Is Seidl's plan optimal for four electrons with a softened Coulomb repulsion?

On a continuous line, the unit cells from x = 0 to 12 have constant densities ρ = A 0.1, B 0.2, C 0.4, D 0.5, E 0.5, F 0.4, G 0.2, H 0.1, J 0.2, K 0.35, L 0.5, M 0.55. Pairs at distance d repel with w = 1/√(d² + 6.25). V is the least mean repulsion of any plan, a joint distribution of the 4 positions with density ρ.

Bounds on V are rounded outwards (lower ones down, upper ones up), and percentages come from the printed numbers. Numbers after “at least” are rounded down, and those after “within” up, as is the constant κ.

With ∫xρ = 26.2 and ∫x²ρ ≈ 219.633, the mean d² of a pair is at most (2/3)(219.633 − 686.44/4) ≈ 32.02, which would need a fixed centre of mass. As w is falling and convex in d², V ≥ 0.969.

The running totals of ρ are 0.1, 0.3, 0.7, 1.2, 1.7, 2.1, 2.3, 2.4, 2.6, 2.95, 3.45, 4. Seidl's plan puts particles where they reach t, t + 1, t + 2 and t + 3, for t uniform in (0, 1), moving linearly through
t | positions | repulsion, at the unrounded positions
0 | 0, 3.6, 5.75, 10.1 | 1.130
0.1 | 1, 3.8, 6, 10.3 | 1.194
0.2 | 1.5, 4, 6.5, 10.5 | 1.207
0.3 | 2, 4.2, 7, 10.7 | 1.224
0.4 | 2.25, 4.4, 8, 10.9 | 1.207
0.45 | 2.38, 4.5, 8.25, 11 | 1.207
0.6 | 2.75, 4.8, 9, 11.27 | 1.215
0.7 | 3, 5, 9.29, 11.45 | 1.222
0.95 | 3.5, 5.63, 10, 11.91 | 1.227
1 | 3.6, 5.75, 10.1, 12 | 1.227
Integrating over t gives V ≤ 1.21017. The plan would be optimal if w were convex in d, but w is concave below d ≈ 1.77. The tangent at d = 3.19 stays under w down to 0, and using it on that stretch makes w convex and gives V ≥ 1.19936. The two differ because neighbours come within 1.90.

A plan on cell centres becomes a continuous one, with the same distances, when all particles slide together across their cells. This one gives V ≤ 1.2216:
probability | cells | d | repulsion, rounded
0.1 | ADFL | 3, 5, 10, 2, 7, 5 | 0.25607 + 0.17889 + 0.09701 + 0.31235 + 0.13453 + 0.17889 = 1.15774
0.1 | BDGL | 2, 5, 9, 3, 7, 4 | 0.31235 + 0.17889 + 0.10706 + 0.25607 + 0.13453 + 0.21200 = 1.20090
0.1 | BEGL | 3, 5, 9, 2, 6, 4 | 0.25607 + 0.17889 + 0.10706 + 0.31235 + 0.15385 + 0.21200 = 1.22022
0.1 | CEHL | 2, 5, 8, 3, 6, 3 | 0.31235 + 0.17889 + 0.11931 + 0.25607 + 0.15385 + 0.25607 = 1.27654
0.2 | CEJM | 2, 6, 9, 4, 7, 3 | 0.31235 + 0.15385 + 0.10706 + 0.21200 + 0.13453 + 0.25607 = 1.17586
0.1 | CEKM | 2, 7, 9, 5, 7, 2 | 0.31235 + 0.13453 + 0.10706 + 0.17889 + 0.13453 + 0.31235 = 1.17971
0.25 | DFKM | 2, 6, 8, 4, 6, 2 | 0.31235 + 0.15385 + 0.11931 + 0.21200 + 0.15385 + 0.31235 = 1.26371
0.05 | DFLL | 2, 7, 7, 5, 5, 0 | 0.31235 + 0.13453 + 0.13453 + 0.17889 + 0.17889 + 0.40000 = 1.33919

For a lower bound, take any plan and round each coordinate up or down at random, independently and without bias, to a mesh of spacing h. That adds a variance of h²/6 on average, so if w″ ≤ κ the repulsion rises by at most κh²/6 for each pair, or κh² in all. Here w″ peaks at d² = 9.375, and κ = 0.013 suffices. Whatever the plan, each cell's weight goes equally to its ends, giving node occupations m. So for any potential u on the nodes, the rounded plan costs at least the mesh bound, Σmu + min(repulsion − Σu), minimized over all their configurations. For h = 1, with an optimal u rounded:
x = 0, 1, 2, 3, 4, 5, 6, 7, 8, 9, 10, 11, 12: m = 0.05, 0.15, 0.3, 0.45, 0.5, 0.45, 0.3, 0.15, 0.15, 0.275, 0.425, 0.525, 0.275; u = 0, 0.0792, 0.1705, 0.2584, 0.341, 0.3481, 0.3442, 0.3052, 0.2802, 0.273, 0.2769, 0.2052, 0.1174
Rounded down, Σmu is 1.03029 and the minimum is 0.17888, with particles at 3, 5, 10 and 10.

Finer meshes, with upper bounds from sliding plans across cells of side h (the best of which stands for V in gap/V), give
h | nodes | mesh bound | κh², rounded up | V ≥ | V ≤ | gap/V | time
1 | 13 | 1.2091 | 0.0130 | 1.1961 | 1.2216 | 2.1% | 0.02 s
1/2 | 25 | 1.2097 | 0.0033 | 1.2064 | 1.2131 | 0.55% | 0.05 s
1/4 | 49 | 1.20997 | 0.00082 | 1.20915 | 1.21093 | 0.15% | 0.2 s
1/8 | 97 | 1.21012 | 0.00021 | 1.20991 | 1.21033 | 0.035% | 3 s

The best of these bounds are 1.20991 ≤ V ≤ 1.21017, so Seidl's plan is within 0.022%, but not proved optimal. Changing the range in w = 1/√(d² + s), and taking the better of the mesh h = 1/8 and the bounds from Seidl's plan:
s | V ≥ | V ≤ | Seidl's plan | which is
1 | 1.4781 | 1.4782 | 1.4782 | optimal, as the tangent at d = 1.28 leaves w unchanged at all its distances
2.25 | 1.391729 | 1.391730 | 1.391730 | within 0.000072%, but not proved optimal
16 | 0.98128 | 0.98143 | 0.98515 | too high by at least 0.37%
56.25 | 0.660542 | 0.660578 | 0.664935 | too high by at least 0.65%